Spectral gap of a quantum graph with 14 vertices and 14 wires

The wires are AB, AC, AI, DE, DK, EL, FG, GH, GM, HN of length 1; BD, BJ, EF, FH of length 3. The Hamiltonian is −d²/dx², with ψ continuous and outgoing slopes that add up to zero at each vertex, so λ₁ = 0. Bound the gap λ₂. How far does it rise when two vertices are merged?

Bounds are rounded outwards (lower ones down, upper ones up). Percentages and ratios come from the printed bounds.

Cutting AB, AC, AI, BD, BJ, DE, DK, EF, EL, GM or HN disconnects the graph, so rearrangement compares it only with an interval of the same length 22 (Nicaise): λ₂ ≥ π²/484 ≥ 0.0203.

From above, take ψ linear on each wire, with A = 11, B = 10, C = 11, D = 2, E = −1, F = −9, G = −10, H = −11, I = 11, J = 12, K = 2, L = −1, M = −11, N = −11.

wire | ℓ | ∫ψ′² | ∫ψ | ∫ψ²
AB | 1 | 1 | 21/2 | 331/3
AC | 1 | 0 | 11 | 121
AI | 1 | 0 | 11 | 121
BD | 3 | 64/3 | 18 | 124
BJ | 3 | 4/3 | 33 | 364
DE | 1 | 9 | 1/2 | 1
DK | 1 | 0 | 2 | 4
EF | 3 | 64/3 | −15 | 91
EL | 1 | 0 | −1 | 1
FG | 1 | 1 | −19/2 | 271/3
FH | 3 | 4/3 | −30 | 301
GH | 1 | 1 | −21/2 | 331/3
GM | 1 | 1 | −21/2 | 331/3
HN | 1 | 0 | −11 | 121
all | 22 | 175/3 | −3/2 | 5011/3

With its mean removed, λ₂ ≤ (175/3)/(5011/3 − (−3/2)²/22) = 15400/440941 ≤ 0.03493.

On all such functions, ∫ψ′² − 0.033∫ψ² has the diagonal (2.967, 1.590, 0.989, 2.278, 2.278, 1.590, 2.967, 2.278, 0.989, 0.3003, 0.989, 0.989, 0.989, 0.989) and the off-diagonals −1.0055 for ℓ = 1 and −0.3498 for ℓ = 3. Of its pivots 2.97, 1.25, 0.555, 2.16, 1.81, 1.52, 2.30, 1.53, 0.199, 0.013, −1.61, 0.867, 0.372, 0.017, one is negative, so these functions' gap exceeds 0.033. The rest of a general ψ vanishes at the vertices, adds its energy without a cross term, and costs at least π²/9. By Cauchy–Schwarz, 1/λ₂ ≤ 1/0.033 + 9/π², so λ₂ ≥ 0.03203. Dividing the wires into equal elements, the same two arguments give:

length | nodes | lower | upper | width/upper | time
1 | 22 | 0.03372 | 0.03385 | 0.38% | 2 ms
1/2 | 44 | 0.033740 | 0.033770 | 0.089% | 3 ms
1/4 | 88 | 0.0337442 | 0.0337515 | 0.022% | 7 ms
1/8 | 176 | 0.0337451 | 0.0337471 | 0.0059% | 20 ms

On a wire of length ℓ, a solution of energy k² is fixed by its end values, which allows an exact count. The number of levels below k² is Σ⌊kℓ/π⌋ plus the number of negative Gaussian pivots of the vertex matrix with diagonal Σ cot kℓ and off-diagonals −1/sin kℓ.

Here every kℓ is below π, so only the pivots count.

k | pivots, A to N | count
0.18369 | 16.1, 6.78, 3.02, 11.8, 9.84, 8.27, 12.5, 8.32, 1.07, 0.031, −23.9, 4.26, 1.99, 0.00027 | 1
0.1837 | 16.1, 6.78, 3.02, 11.8, 9.84, 8.27, 12.5, 8.32, 1.07, 0.031, −24.1, 4.26, 1.99, −1.3×10⁻⁵ | 2

The count alone gives 0.0337420 ≤ λ₂ ≤ 0.0337457, and its lower bound is 1.7 times the first one. The elements' best lower bound is sharper, so in all 0.0337451 ≤ λ₂ ≤ 0.0337457.

Merging is one constraint, so the new gap lies between λ₂ and λ₃. The same count gives λ₃ ≤ 0.1586, and is repeated for seven of the 91 pairs, starting where the trial ψ differs most.

merged | trial ψ at its vertices | new λ₂ ≥ | new λ₂ ≤ | change of midpoint
H with J | −11, 12 | 0.12149 | 0.12150 | +260%
A with G | 11, −10 | 0.15829 | 0.15830 | +369%
D with M | 2, −11 | 0.056985 | 0.056986 | +69%
G with K | −10, 2 | 0.055963 | 0.055964 | +66%
L with N | −1, −11 | 0.044995 | 0.044997 | +33%
D with E | 2, −1 | 0.039578 | 0.039579 | +17%
F with G | −9, −10 | 0.034790 | 0.034791 | +3.1%

Among these, the largest rise is 369%, for A with G.